The terms of spin 1 of g¹⁰ with Coulomb repulsion in a trap: a test of Hund's first rule by pair counting

Ten electrons occupy the 18 states of one l = 4 shell, without spin–orbit coupling. With n_λ the number of pairs of orbital angular momentum λ,
H = 100 n₀ + 37 n₁ + 25 n₂ − 2 n₃ − 5 n₄ − 21 n₅ − 14 n₆ − 21 n₇ + 26 n₈,
scaled and rounded from Coulomb repulsion between nodeless oscillator orbitals, less its monopole part. Bound E, the lowest of the 502 terms of spin 1, and compare it with the term that Hund's rules pick.

Bounds are rounded outwards (lower ones down, upper ones up), and the certificate's collected terms down. Gaps and percentages come from the printed numbers.

Hund's term ⁹G occurs once and contains the determinant with m = 4, …, −4 up and m = 4 down. That has n₀ = 1/9, n₁ = 10/3, n₂ = 5/9, n₃ = 70/9, n₄ = 1, n₅ = 110/9, n₆ = 13/9, n₇ = 50/3 and n₈ = 17/9, so E(⁹G) = −450. Likewise m = 4, 3, 2, 1, 0, −1 up and m = 4, 3, 2, 1 down is a ³Y state with n₀ = 1/9, n₁ = 4/3, n₂ ≈ 0.750, n₃ = 136/33, n₄ ≈ 1.97, n₅ = 349/39, n₆ = 389/99, n₇ ≈ 16.60 and n₈ ≈ 7.24, so, from the unrounded numbers, E ≤ −342.2.

Minimizing ⟨H⟩ over mean n_λ ≥ 0, under conditions that every state obeys, bounds E from below. Of the 45 pairs, spin 1 makes Y = n₁ + n₃ + n₅ + n₇ = S(S + 1)/2 + 3·10·8/8 = 31 triplets. So E ≥ −847.0, at n₅ = 31 and n₆ = 14. The squares of the charge and spin multipoles of rank k ≤ 8 can't be negative: G_k = 10 + 2 Σ R_k n_λ ≥ 0 and G′_k = 30 + 2 (Σ_(λ odd) − 3 Σ_(λ even)) R_k n_λ ≥ 0, with the 6j symbol R_k = 9(−1)^λ{4 4 λ; 4 4 k}. The eight holes form pairs too. In a channel of w = 2λ + 1 (singlet) or 3(2λ + 1) (triplet) states, reordering the operators counts h_λ = n_λ + w(1 − 2·10/18) ≥ 0 of them, so n₀ ≥ 1/9, n₁ ≥ 1, n₂ ≥ 5/9, n₃ ≥ 7/3, n₄ ≥ 1, n₅ ≥ 11/3, n₆ ≥ 13/9, n₇ ≥ 5 and n₈ ≥ 17/9. With v particles unpaired (the seniority), the quasi-spin Casimir gives n₀ = (10 − v)(10 − v)/36. The levels divide into 4 with v = 2, 46 with v = 4, 188 with v = 6 and 264 with v = 8, so n₀ ≤ 16/9.

Each step imposes the violated condition that raises the bound most. Only the closest runners-up are named, and bounds come from the unrounded minima.
1. G₂ = 10 + (1540 n₀ + 1309 n₁ + 883 n₂ + 334 n₃ − 230 n₄ − 665 n₅ − 791 n₆ − 392 n₇ + 784 n₈)/770 is −31.2 there. Imposing G₂ ≥ 0 gives E ≥ −520.3, at n₃ ≈ 10.57, n₄ = 14 and n₇ ≈ 20.43. In its place, n₈ ≥ 17/9 would give −771.5, n₁ ≥ 1 would give −789.0 and n₃ ≥ 7/3 would give −802.7.
2. G₄ = 10 + (2002 n₀ + 1001 n₁ − 299 n₂ − 949 n₃ − 467 n₄ + 581 n₅ + 721 n₆ − 784 n₇ + 196 n₈)/1001 is −22.6 there. Imposing G₄ ≥ 0 gives E ≥ −412.8, at n₂ = 167/15, n₅ ≈ 11.40, n₆ = 43/15 and n₇ ≈ 19.60. In its place, n₅ ≥ 11/3 would give −494.1, G′₃ (which was −25) would give −500.9 and n₁ ≥ 1 would give −506.8.
3. G₆ = 10 + (2860 n₀ − 143 n₁ − 1469 n₂ + 442 n₃ + 1030 n₄ − 1205 n₅ + 601 n₆ − 152 n₇ + 16 n₈)/1430 is −11.9 there. Imposing G₆ ≥ 0 gives E ≥ −407.1, at n₂ ≈ 6.70, n₃ ≈ 9.40, n₅ ≈ 9.22, n₆ ≈ 7.30 and n₇ ≈ 12.38. In its place, n₀ ≥ 1/9 would give −407.8.
4. Imposing n₀ ≥ 1/9 gives E ≥ −402.3, at n₀ = 1/9, n₂ ≈ 6.75, n₃ ≈ 8.89, n₅ ≈ 9.09, n₆ ≈ 7.14 and n₇ ≈ 13.02. In its place, n₁ ≥ 1 would give −405.5.
5. Imposing n₁ ≥ 1 gives E ≥ −400.8, at n₀ = 1/9, n₁ = 1, n₂ ≈ 6.75, n₃ ≈ 5.92, n₅ ≈ 7.42, n₆ ≈ 7.14 and n₇ ≈ 16.66. In its place, G′₅ (which was −9.3) would give −401.5.
6. G′₅ = 30 + (1716 n₀ − 143 n₁ − 741 n₂ + 182 n₃ + 498 n₄ − 169 n₅ − 723 n₆ − 104 n₇ − 48 n₈)/286 is −12.0 there. Imposing G′₅ ≥ 0 gives E ≥ −399.7, at n₀ = 1/9, n₁ = 1, n₂ ≈ 6.20, n₃ ≈ 5.69, n₄ ≈ 2.98, n₅ ≈ 9.58, n₆ ≈ 4.71 and n₇ ≈ 14.73. In its place, G₃ (which was −6.1) would give −399.8.
7. Imposing n₈ ≥ 17/9 gives E ≥ −399.2, at n₀ = 1/9, n₁ = 1, n₂ ≈ 5.35, n₃ ≈ 3.80, n₄ ≈ 2.33, n₅ ≈ 8.87, n₆ ≈ 4.32, n₇ ≈ 17.33 and n₈ = 17/9. In its place, G₁ (which was −6.1) would give −399.4.
8. G₃ = 10 − (770 n₀ + 539 n₁ + 167 n₂ − 191 n₃ − 365 n₄ − 245 n₅ + 119 n₆ + 392 n₇ − 196 n₈)/385 is −2.22 there. Imposing G₃ ≥ 0 gives E ≥ −398.9, at n₀ = 1/9, n₁ = 1, n₂ ≈ 5.17, n₃ ≈ 3.72, n₄ ≈ 3.27, n₅ ≈ 9.56, n₆ ≈ 3.55, n₇ ≈ 16.72 and n₈ = 17/9.
Now all 26 hold. For a certificate, subtract the conditions with rounded multipliers, collect terms, and give all 45 pairs the lowest coefficient:
H ≥ H − 20.69 G₂ − 5.369 G₄ − 0.3364 G₆ − 44.23 h₀ − 2.78 h₁ − 0.5068 h₈ − 0.1577 G₃ + 9.359 (Y − 31)
≥ −547.009 + 3.294 n₀ + 3.291 n₁ + 3.291 n₂ + 3.292 n₃ + 3.293 n₄ + 3.294 n₅ + 3.294 n₆ + 3.293 n₇ + 3.291 n₈
≥ −547.009 + 45·3.291 ≥ −399.0. The unrounded certificate, which isn't printed, proves the stronger −398.9.

The best S = 1 vector in 728 determinants, with n_λ ≈ 0.48, 2.12, 2.77, 4.91, 4.45, 8.96, 4.34, 15.01, 1.97, gives E ≤ −349.5. Its excess of 49.5 over −399.0 comes from the certificate's terms (multiplier times value in the unrounded state), led by 44.23·0.367 for h₀ (33%), 20.69·0.699 for G₂ (29%), 5.369·2.48 for G₄ (27%), 2.78·1.12 for h₁ (6%) and 0.3364·5.32 for G₆ (4%). The linear program (5 ms) leaves a gap of 49% of 100.5, that vector's distance to ⁹G. For O cubic in the fermion operators, O†O + OO† ≥ 0 has no three-body part. These T1 and T2 conditions (0.1 s) raise the bound to −368.2 (gap 19%).
So 81.8 ≤ E − E(⁹G) ≤ 100.5, with the lower bound from the run with T1 and T2, whose own certificate isn't printed. The terms of spin 1 obey Hund's first rule, as is proved from step 2 on.

Lower and upper bounds on the lowest term of each spin, measured from ⁹G:
S | how many | linear program | + T1, T2 | at most
4 | 1 | −27.6 | −20.4 | 0.0
3 | 27 | 5.3 | 23.0 | 40.4
2 | 198 | 32.4 | 58.1 | 75.4
1 | 502 | 51.1 | 81.8 | 100.5
0 | 342 | 60.5 | 99.5 | 112.6
⁹G is the only term with S = 4, so that row is exactly 0.
The ground state has S = 4, and a change of spin costs at least 23.0.